Adding strictly correlated electrons to 7 sites of a triangular lattice

A finite lattice model has any number of electrons, at most one per site. Along two unit vectors at 60°, the sites are A (3,0), B (0,1), C (1,1), D (2,1), E (3,1), F (2,2), G (1,3):

       A
  B C D E
       F
      G

The Coulomb pair energy 36/r is rounded to w = 36, 21, 18, 14, 12 at squared distances r² = 1, 3, 4, 7, 9. For 0 ≤ x ≤ 1 the mean occupations are ρ = A 0.95, B x, C 0.35, D 0.5, E 0.5, F 0.3, G x. A plan is a mixture of configurations (lists of occupied sites) with these means, and V(x) is the least mean repulsion of any plan.

The pair energies are
   B  C  D  E  F  G
A 14 21 36 36 21 14
B    36 18 12 14 14
C       36 18 21 18
D          36 36 21
E             36 18
F                36

Lower bounds. For a potential u on the sites, let c be the least of repulsion minus summed u over the 128 configurations. Averaging over a plan gives V(x) ≥ c + Σ u_i ρ_i(x), a line of slope u_B + u_G. Each u below is optimal at the stated x, and a configuration that attains c is in brackets.
1. At x = 0, u = (72, 26, 39, 72, 72, 57, 32) has c = 62 − 170 = −108 (ABE) and Σuρ = 171.15 + 58x, so V ≥ 63.15 + 58x.
2. At x = 1, u = (100, 76, 93, 111, 102, 107, 85) has c = 201 − 456 = −255 (ABCEG) and Σuρ = 266.15 + 161x, so V ≥ 11.15 + 161x.
3. Lines 1 and 2 cross at x ≈ 0.50, where u = (85, 46, 63, 93, 84, 72, 50) has c = 139 − 296 = −157 (ABDF) and Σuρ = 212.9 + 96x, so V ≥ 55.9 + 96x.
4. Lines 1 and 3 cross at x ≈ 0.19, where u = (70, 30, 43, 74, 70, 57, 35) has c = 62 − 170 = −108 (ABE) and Σuρ = 170.65 + 65x, so V ≥ 62.65 + 65x.
5. Lines 2 and 3 cross at x ≈ 0.69, where u = (82, 64, 81, 93, 84, 75, 53) has c = 127 − 302 = −175 (ABCF) and Σuρ = 217.25 + 117x, so V ≥ 42.25 + 117x.
6. Lines 1 and 4 cross at x ≈ 0.07, where u = (70, 28, 41, 72, 70, 57, 34) has c = 62 − 168 = −106 (ABE) and Σuρ = 168.95 + 62x, so V ≥ 62.95 + 62x.
7. Lines 3 and 4 cross at x ≈ 0.22, where u = (83, 43, 56, 87, 81, 68, 46) has c = 68 − 213 = −145 (ABD) and Σuρ = 202.85 + 89x, so V ≥ 57.85 + 89x.
8. Lines 2 and 5 cross at x ≈ 0.71, where u = (94, 76, 93, 105, 96, 101, 79) has c = 201 − 438 = −237 (ABCEG) and Σuρ = 252.65 + 155x, so V ≥ 15.65 + 155x.
9. Lines 4 and 6 cross at x = 0.1, where u = (70, 29, 42, 73, 70, 57, 35) has c = 62 − 169 = −107 (ABE) and Σuρ = 169.8 + 64x, so V ≥ 62.8 + 64x.
10. Lines 3 and 7 cross at x ≈ 0.28, where u = (85, 46, 62, 92, 83, 71, 49) has c = 139 − 294 = −155 (ABDF) and Σuρ = 211.25 + 95x, so V ≥ 56.25 + 95x.
11. Lines 7 and 10 cross at x ≈ 0.27, where u = (83, 44, 58, 88, 81, 69, 47) has c = 68 − 215 = −147 (ABD) and Σuρ = 204.35 + 91x, so V ≥ 57.35 + 91x.

Upper bounds. At both ends, and wherever the highest line changes, a plan attains it:
x = 0: 0.35 ACE + 0.2 AD + 0.15 ADF + 0.15 AF + 0.1 ADE + 0.05 DE costs 0.35·75 + 0.2·36 + 0.15·93 + 0.15·21 + 0.1·108 + 0.05·36 = 63.15.
Lines 1 and 6, x = 0.2/4 = 0.05: 0.35 ACE + 0.25 ADF + 0.2 AD + 0.05 ABE + 0.05 AEG + 0.05 AF + 0.05 DE costs 0.35·75 + 0.25·93 + 0.2·36 + 0.05·62 + 0.05·68 + 0.05·21 + 0.05·36 = 66.05.
Lines 6 and 9, x = 0.15/2 = 0.075: 0.35 ACE + 0.25 ADF + 0.2 AD + 0.075 AEG + 0.05 ABF + 0.05 DE + 0.025 ABE costs 0.35·75 + 0.25·93 + 0.2·36 + 0.075·68 + 0.05·49 + 0.05·36 + 0.025·62 = 67.6.
Lines 9 and 4, x = 0.15: 0.35 ACE + 0.25 ADF + 0.15 ADG + 0.1 ABE + 0.05 ABF + 0.05 AD + 0.05 DE costs 0.35·75 + 0.25·93 + 0.15·71 + 0.1·62 + 0.05·49 + 0.05·36 + 0.05·36 = 72.4.
Lines 4 and 7, x = 4.8/24 = 0.2: 0.35 ACE + 0.25 ADF + 0.2 ADG + 0.1 ABE + 0.05 ABF + 0.05 BDE costs 0.35·75 + 0.25·93 + 0.2·71 + 0.1·62 + 0.05·49 + 0.05·66 = 75.65.
Lines 7 and 11, x = 0.5/2 = 0.25: 0.35 ACE + 0.25 ADF + 0.15 ADG + 0.1 ABEG + 0.05 ABD + 0.05 ABF + 0.05 BDE costs 0.35·75 + 0.25·93 + 0.15·71 + 0.1·108 + 0.05·68 + 0.05·49 + 0.05·66 = 80.1.
Lines 11 and 10, x = 1.1/4 = 0.275: 0.3 ACE + 0.25 ADF + 0.15 ABEG + 0.125 ADG + 0.075 ABD + 0.05 ACF + 0.05 BDE costs 0.3·75 + 0.25·93 + 0.15·108 + 0.125·71 + 0.075·68 + 0.05·63 + 0.05·66 = 82.375.
Lines 10 and 3, x = 0.35: 0.3 ACE + 0.25 ADF + 0.15 ABDG + 0.15 ABEG + 0.05 ACF + 0.05 ADG + 0.05 BDE costs 0.3·75 + 0.25·93 + 0.15·117 + 0.15·108 + 0.05·63 + 0.05·71 + 0.05·66 = 89.5.
Lines 3 and 5, x = 13.65/21 = 0.65: 0.3 ACEG + 0.25 ABDF + 0.2 ABDG + 0.15 ABEG + 0.05 ACF + 0.05 BDE costs 0.3·125 + 0.25·139 + 0.2·117 + 0.15·108 + 0.05·63 + 0.05·66 = 118.3.
Lines 5 and 8, x = 26.6/38 = 0.7: 0.3 ACEG + 0.25 ABDF + 0.2 ABDG + 0.15 ABEG + 0.05 ABCF + 0.05 BDEG costs 0.3·125 + 0.25·139 + 0.2·117 + 0.15·108 + 0.05·127 + 0.05·119 = 124.15.
Lines 8 and 2, x = 4.5/6 = 0.75: 0.25 ABDF + 0.25 ACEG + 0.2 ABDG + 0.1 ABCEG + 0.1 ABEG + 0.05 ABFG + 0.05 BDEG costs 0.25·139 + 0.25·125 + 0.2·117 + 0.1·201 + 0.1·108 + 0.05·113 + 0.05·119 = 131.9.
x = 1: 0.35 ABCEG + 0.2 ABDG + 0.15 ABDFG + 0.15 ABFG + 0.1 ABDEG + 0.05 BDEG costs 0.35·201 + 0.2·117 + 0.15·224 + 0.15·113 + 0.1·219 + 0.05·119 = 172.15.
Mixing neighbouring plans attains it in between, so V is exact throughout. Its greatest sag below its end-to-end chord is 15.7, and relative to that the largest gap was 76% with 2 lines, 5.3% with 3, 5.1% with 4, 2.7% with 5 or 6, 1.7% with 7, 0.45% with 8 or 9 and 0.21% with 10.

At a kink two potentials are optimal, so their difference stops a combination of counts n from fluctuating:
x | slope | in every optimal plan
0.05 | 58 → 62 | n(BCG) − n(AE) = −1
0.075 | 62 → 64 | n(BCDG) = 1
0.15 | 64 → 65 | n(BCD) = 1
0.2 | 65 → 89 | 13n(ABCD) + 11n(EFG) = 37
0.25 | 89 → 91 | 2n(C) + n(BDFG) = 2
0.275 | 91 → 95 | 2n(CD) + n(ABEFG) = 4
0.35 | 95 → 96 | n(CDEFG) = 2
0.65 | 96 → 117 | 6n(BC) + n(FG) − n(A) = 6, and also n(BC) = 1
0.7 | 117 → 155 | 13n(FG) + 6n(ABCDE) = 31
0.75 | 155 → 161 | n(ADEFG) = 3
For any bias b between 117 and 155, V(x) − bx is least at x = 0.7. Of the slope's overall rise of 103, the kinks where the total number is sharp carry 24 at x = 0.2 (three electrons) and 38 at x = 0.7 (four electrons).